Nine impenetrable particles of unequal masses

Point particles of masses 2, 3, 3, 3, 2, 2, 3, 2 and 3 keep that order in a hard box of length 1. H = −Σ(1/mᵢ)∂ᵢ², and ψ vanishes at every contact, so this is a billiard in a 9-simplex. Bound its ground energy E, in units of π².

Bounds are rounded outwards (lower ones down, upper ones up). Percentages come from the printed bounds.

Equal masses m are free fermions with E = 285/m, and adding mass lowers E, so 95 ≤ E ≤ 285/2.

Let s₀, …, s₉ be the gaps. Their product φ is positive, and its local energy Hφ/φ, whose minimum is a lower bound (Barta), is 1/(s₀s₁) + 2/(3s₁s₂) + 2/(3s₂s₃) + 2/(3s₃s₄) + 1/(s₄s₅) + 1/(s₅s₆) + 2/(3s₆s₇) + 1/(s₇s₈) + 2/(3s₈s₉). Apply AM–GM with the weights (8, 4, 5, 5, 6, 6, 5, 6, 7)/52. The resulting monomial is least at s = (8, 12, 9, 10, 11, 12, 11, 11, 13, 7)/104, so π²E ≥ 8×52³/(7⁷·8⁸·9⁹·10¹⁰·11³³·12⁴⁶·13¹³·15¹⁵·16⁸·21⁷)^(1/52), or E ≥ 70.81.

Dropping the kinetic energy of every (k + 1)-th particle turns it into a wall that may stand anywhere. A block between walls costs e/length², and by Hölder the blocks together cost at least (Σ∛e)³. Unequal blocks are triangles and tetrahedra, certified by finite elements. Their e and all cube roots are rounded down.

k | frozen particles | blocks' masses and e | cost
1 | 1, 3, 5, 7, 9 | (3) 1/3; (3) 1/3; (2) 1/2; (2) 1/2 | (0.693 + 0.693 + 0.793 + 0.793)³ ≥ 26.25
1 | 2, 4, 6, 8 | (2) 1/2; (3) 1/3; (2) 1/2; (3) 1/3; (3) 1/3 | (0.793 + 0.693 + 0.793 + 0.693 + 0.693)³ ≥ 49.22
2 | 1, 4, 7 | (3, 3) 5/3; (2, 2) 5/2; (2, 3) 2.062 | (1.185 + 1.357 + 1.272)³ ≥ 55.48
2 | 2, 5, 8 | (2) 1/2; (3, 3) 5/3; (2, 3) 2.062; (3) 1/3 | (0.793 + 1.185 + 1.272 + 0.693)³ ≥ 61.30
2 | 3, 6, 9 | (2, 3) 2.062; (3, 2) 2.062; (3, 2) 2.062 | (1.272 + 1.272 + 1.272)³ ≥ 55.56
3 | 1, 5, 9 | (3, 3, 3) 14/3; (2, 3, 2) 6.265 | (1.671 + 1.843)³ ≥ 43.39
3 | 2, 6 | (2) 1/2; (3, 3, 2) 5.427; (3, 2, 3) 5.325 | (0.793 + 1.757 + 1.746)³ ≥ 79.28
3 | 3, 7 | (2, 3) 2.062; (3, 2, 2) 6.125; (2, 3) 2.062 | (1.272 + 1.829 + 1.272)³ ≥ 83.62
3 | 4, 8 | (2, 3, 3) 5.427; (2, 2, 3) 6.125; (3) 1/3 | (1.757 + 1.829 + 0.693)³ ≥ 78.34

Each particle moves in k of its k + 1 rows, so E ≥ 26.25 + 49.22 ≥ 75.47, E ≥ (55.48 + 61.30 + 55.56)/2 ≥ 86.17 and E ≥ (43.39 + 79.28 + 83.62 + 78.34)/3 ≥ 94.87. From above, try Πsᵃ, with a power a for each gap.

gap | adjacent Σ1/m | a | Σ(1/m)/(2a − 1) | mean s
s₀ | 1/2 | 5/4 | 1/3 | 3.5/39.5 = 0.089
s₁ | 1/2 + 1/3 = 5/6 | 3/2 | 5/12 | 4/39.5 = 0.101
s₂ | 1/3 + 1/3 = 2/3 | 3/2 | 1/3 | 4/39.5 = 0.101
s₃ | 1/3 + 1/3 = 2/3 | 3/2 | 1/3 | 4/39.5 = 0.101
s₄ | 1/3 + 1/2 = 5/6 | 3/2 | 5/12 | 4/39.5 = 0.101
s₅ | 1/2 + 1/2 = 1 | 7/4 | 2/5 | 4.5/39.5 = 0.114
s₆ | 1/2 + 1/3 = 5/6 | 3/2 | 5/12 | 4/39.5 = 0.101
s₇ | 1/3 + 1/2 = 5/6 | 3/2 | 5/12 | 4/39.5 = 0.101
s₈ | 1/2 + 1/3 = 5/6 | 3/2 | 5/12 | 4/39.5 = 0.101
s₉ | 1/3 | 5/4 | 2/9 | 3.5/39.5 = 0.089

With Σ(2a + 1) = 39.5 and the fourth column's sum, Dirichlet's integral gives π²E ≤ 38.5×37.5×(667/180)/4. A polynomial factor improves on it:

degree | terms | E ≤ | excess over 95.00 | time
0 | 1 | 135.6 | 43% | 5 ms
1 | 10 | 134.4 | 41% | 5 ms
2 | 55 | 124.9 | 31% | 8 ms
3 | 220 | 122.7 | 29% | 60 ms

So 95.00 ≤ E ≤ 122.7, where the lower bound is the equal-mass one, which no later step beats. The last trial state has the mean gaps (0.087, 0.104, 0.098, 0.098, 0.105, 0.114, 0.106, 0.105, 0.105, 0.078).